The low levels of He₂H₈¹¹⁺ as a piece of the honeycomb lattice

Nuclei 1–10, of charges 1, 1, 1, 1, 1, 1, 1, 1, 2, 2, are fixed in the xy plane at (0,0), (0,2), (0,4), (2,0), (2,2), (2,4), (3,1), (3,3), (5,1) and (5,3), with x in units of 0.4 and y in units of 0.4√3. An electron in ℝ³, at distances r₁, …, r₁₀ from them, has H = −½Δ − 1/r₁ − … − 1/r₈ − 2/r₉ − 2/r₁₀ in atomic units. Which levels lie below −5.445, and in what order?

Bounds are rounded outwards (lower ones down, upper ones up). Gaps come from the printed bounds.

The point group C₂v makes the sites within {1,3}, {4,6}, {7,8} and {9,10} equivalent. Its 4 symmetry sectors are named here by a function that belongs to each, about the centroid, (s) being the invariant one. The second level of (s) is called 2(s). One s orbital on each of the 10 sites spans 6×(s) and 4×(y), and the 30 p orbitals span 10×(s), 10×(y), 6×(z) and 4×(yz).

The table gives the distances Rᵢⱼ and, from their unrounded values, the potential of the other charges Zⱼ and ⟨H⟩ (rounded up) in each nucleus's own 1s orbital.
site | to 1,3 | to 2 | to 4,6 | to 5 | to 7,8 | to 9,10 | Σ Zⱼ/Rᵢⱼ | 1s energy
1 | 2.77 | 1.39 | 0.8, 2.88 | 1.6 | 1.39, 2.4 | 2.12, 2.88 | 6.08 | −5.77
2 | 1.39 (×2) | – | 1.6 (×2) | 0.8 | 1.39 (×2) | 2.12 (×2) | 7.28 | −6.67
4 | 0.8, 2.88 | 1.6 | 2.77 | 1.39 | 0.8, 2.12 | 1.39, 2.4 | 7.30 | −6.45
5 | 1.6 (×2) | 0.8 | 1.39 (×2) | – | 0.8 (×2) | 1.39 (×2) | 9.33 | −7.68
7 | 1.39, 2.4 | 1.39 | 0.8, 2.12 | 0.8 | 1.39 | 0.8, 1.6 | 9.30 | −7.49
9 | 2.12, 2.88 | 2.12 | 1.39, 2.4 | 1.39 | 0.8, 1.6 | 1.39 | 6.47 | −8.28

By Birman–Schwinger, the levels below −(3.3)²/2 are as many as the eigenvalues above 3.3 of Σ ZᵢPᵢₙ/n, where Zᵢ is site i's charge and Pᵢₙ projects on its shell n of Sturmians (hydrogen orbitals with exponent 3.3) in the inner product of −½Δ + 5.445. Past shell N, replacing 1/n by 0 can only lower that count, and by 1/(N+1) only raise it. The larger count is finite once 12/(N+1) < 3.3, from N = 3 on. Interval arithmetic gives these numbers of levels in each sector, and of states in all:
N | (s) | (y) | (z) | others | states | time
2 | ≥1 | ≥0 | ≥0 | ≥0 | ≥1 | 20 ms
3 | 1–13 | 0–10 | 0–4 | 0–2 | 1–29 | 60 ms
4 | 2–6 | 1–4 | 0–1 | 0–1 | 3–12 | 90 ms
6 | 4 | 2 | 1 | 0 | 7 | 0.3 s
So exactly 7 states, not counting spin, lie below −5.445.

Moving the exponent from 3.3 until a count changes encloses each level E.
level | N=4 (0.5 s) | N=6 (0.8 s) | N=9 (2.8 s) | functions | last gap/(−E)
1(s) | [−10.1, −8.5] | [−9.76, −9.48] | [−9.701, −9.651] | 850 | 0.5%
2(s) | [−8.60, −6.31] | [−8.10, −7.63] | [−7.994, −7.902] | 850 | 1%
3(s) | [−7.16, −4.53] | [−6.59, −6.00] | [−6.507, −6.449] | 850 | 0.9%
4(s) | [−6.78, −4.06] | [−6.21, −5.67] | [−6.113, −6.037] | 850 | 1%
1(y) | [−9.20, −6.66] | [−8.55, −7.94] | [−8.436, −8.337] | 800 | 1%
2(y) | [−7.75, −4.51] | [−6.99, −6.11] | [−6.82, −6.65] | 800 | 3%
1(z) | [−6.58, −5.32] | [−6.40, −6.24] | [−6.375, −6.361] | 620 | 0.2%
Of 14 pairs of levels in different sectors, these columns order 3, 9 and 14. N = 9 proves 1(s) < 1(y) < 2(s) < 2(y) < 3(s) < 1(z) < 4(s).

The first excitation, to 1(y), costs between 1.21 and 1.37.

With all lengths times 2, N = 9 gives 1(s) in [−5.67, −5.35], 1(y) in [−5.54, −4.99], 2(s) in [−5.12, −4.81], 2(y) in [−4.68, −4.31], 3(s) in [−4.30, −4.08], 1(z) in [−3.920, −3.875] and 4(s) in [−4.2, −4.0]. So on the way 1(z) crosses 4(s).